4 repelling beads joined by 4 springs

Classical beads a to d move in three dimensions. Each of the springs ab, bc, bd, cd has the energy r²/2, and each of the 6 pairs of beads adds 1/r², r being their distance. Springs can cross. Enclose the lowest energy E₀.

Bounds are rounded outwards (lower ones down, upper ones up), the best c down, and energies in other dimensions up. Gaps come from the printed bounds.

For any w > 0, 1/r² ≥ m(w) − wr²/2 with m = √(2w), and equality at w = 2/r⁴. Giving each pair a weight w leaves Σ m(w) plus a quadratic form in the positions, with the matrix Ω = L − L(w), where L is the springs' graph Laplacian and L(w) that of the weights. So Ω ⪰ 0 proves E₀ ≥ Σ m(w).

Equal weights. The degrees are 1, 3, 2, 2, and det(λ − L) = λ(λ − 1)(λ − 3)(λ − 4). Its lowest nonzero root, 1, must cover the eigenvalue 4w of L(w), so w = 0.25 and E₀ ≥ 4.24.

Paths. There are 4, 2 pairs at graph distances D = 1, 2. Try w = c/D⁴. By Cauchy–Schwarz a pair's r² is at most D times the sum of r² along a shortest path, so it loads each spring there by c/D³, shared equally among such paths. The loads, divided by c, are
ab: 1 + 2/8 = 1.25
bc bd: 1 + 1/8 = 1.125
cd: 1
Loads up to 1 keep Ω ⪰ 0, so c ≈ 0.8000. The unrounded c gives m ≈ 1.2649, 0.3162 and E₀ ≥ 5.69. Testing Ω directly allows c = 0.8421, for 5.83.

Free weights. E is convex in the Gram matrix of the beads, so its minimum in 3 dimensions is easy to find, and its unrounded distances give the best w, here rounded down.
pairs | D | r | w | m
ab | 1 | 1.264 | 0.782 | 1.25060
bc bd | 1 | 1.230 | 0.872 | 1.32061
cd | 1 | 1.179 | 1.03 | 1.43527
ac ad | 2 | 2.417 | 0.0585 | 0.34205
Ω has the diagonal 0.101, 0.474, 0.04, 0.04, and exact elimination finds only the positive pivots 0.101, 0.003, 0.005. So E₀ ≥ 6.0111. Weights of 14 digits (<0.01 s) give 6.0165228, and with the best of 150 descents in 3D,
6.0165228 ≤ E₀ ≤ 6.0165229.

Relative to the upper bound, the gap is 30% with equal weights, 5.4% with paths, 3.1% with the best c and under 0.0001% with free weights. The relaxed optimum spans 2 dimensions (numerically), with Σx² = 3.73, 0.695 along its principal axes. In a ground state the form ½ Σ Ω_ij x_i·x_j of the 14-digit weights can't exceed their gap, 1×10⁻⁷. Past its lowest 3, the eigenvalues of that Ω exceed 0.64, so the squared distances from a plane sum to at most 4×10⁻⁷. In 1D the best found is 6.928.